Free energy of the spin-½ Ising model in a tilted field on the honeycomb lattice with two types of bond at T = 3/2

The infinite honeycomb lattice has sites A to F in each cell (x,y). With a bare letter meaning cell 0, the bonds of type 1 are the translates of A–B, A–F(0,−1), B–E(1,−1), C–D(−1,0), C–E and D–F; those of type 2 are the translates of A–C, B–D and E–F. Each site has Pauli matrices X, Y, Z, and H is the sum of ZᵢZⱼ over bonds of type 1, −(1/2) ZᵢZⱼ over bonds of type 2 and −2 Xᵢ − Zᵢ over sites. Bound f = −T ln tr e^(−H/T) per site.

Bounds are rounded outwards (lower ones down, upper ones up). Gaps and their scale Δ come from the printed numbers, and Δ is rounded up.

Cover the lattice with copies of a tile of N sites. The product of their Gibbs states gives Nf ≤ −T ln tr e^(−H_tile/T) + ⟨cut bonds⟩ (Gibbs–Bogoliubov).

The tile 1 = D, 2 = F, 3 = C(1,0), 4 = E(1,0), 5 = A(0,1), 6 = B(0,1) has the trace e^(8.93) + e^(7.42) + 2e^(6.57) + e^(5.51) + 2e^(5.50) + … ≈ 11948, and the cut bonds add −0.055, so f ≤ −2.3562.

Now order the sites by y, then x, then letter. Give each a shield, a few earlier sites, and let h be its bonds to earlier sites plus its field. By strong subadditivity, f is at least the mean over sites of ⟨h⟩ − T[S(site and shield) − S(shield)]. Each term alone is at least −T ln λmax(R), where R is e^(−h/T) traced over the site.
A has the earlier neighbour F(0,−1), and R has eigenvalues 4.057, 6.742. Its shield then grows by E(1,−1), D(−1,0).
B has the earlier neighbours A, E(1,−1), and R has eigenvalues 4.665 (×3), 11.15. Its shield then grows by F(1,−1).
C has the earlier neighbours A, D(−1,0), and R has eigenvalues 4.206 (×2), 5.483, 8.570. Its shield then grows by F(−1,0).
D has the earlier neighbour B, and R has eigenvalues 4.206, 5.483. Its shield then grows by C, F(1,−1).
E has the earlier neighbour C, and R has eigenvalues 4.057, 6.742. Its shield then grows by D, F(−1,0).
F has the earlier neighbours E, D, and R has eigenvalues 4.206 (×2), 5.483, 8.570. Its shield then grows by F(1,−1).
So −(1/4) ln(6.742 × 11.15 × 8.570 × 5.483 × 6.742 × 8.570) gives f ≥ −3.06. The Markov entropy decomposition instead minimizes that mean over density matrices that agree wherever their images under H's symmetries overlap, with shields grown to k sites. Its gap to the best tiling's f ≤ −2.3562 is given relative to Δ = 1.35, the most that the best lower bound lets f lie below −T ln 2.
k | unknown averages | f ≥ | gap/Δ | time
1 | 43 | −2.4121 | 4.1% | 0.2 s
2 | 93 | −2.3862 | 2.2% | 0.2 s
3 | 459 | −2.3806 | 1.8% | 0.8 s

These are some uncertified averages in the density matrices that attain those bounds, with a dash where none of them holds the sites.
average | k = 1 | k = 2 | k = 3
⟨ZZ⟩ on A, B | −0.287 | −0.250 | −0.233
⟨ZZ⟩ on A, C | 0.305 | 0.210 | 0.204
⟨X⟩ on A | 0.750 | 0.770 | 0.775
⟨Z⟩ on A | 0.191 | 0.202 | 0.206
⟨ZZ⟩ on A, E(1,−1) | 0.502 | 0.254 | 0.171
⟨ZZ⟩ on F(0,−1), E(1,−1) | – | −0.334 | −0.066
⟨ZZ⟩ on A, D(−1,0) | −0.368 | −0.051 | −0.030
⟨ZZ⟩ on D, C | – | 0.060 | 0.060

With translations as the only lattice symmetry, k = 2 gives −2.3968. For comparison, the high-temperature series −T ln 2 − (49/16)T⁻¹ + (3/4)T⁻² + (1409/384)T⁻³ is no bound. It is set beside the bounds on f here.
T | k = 2 ≥ | tiles ≤ | series
6 | −4.638 | −4.625 | −4.631
3 | −2.940 | −2.917 | −2.881
3/2 | −2.387 | −2.356 | −1.661
3/4 | −2.290 | −2.251 | 5.428
3/8 | −2.295 | −2.243 | 66.487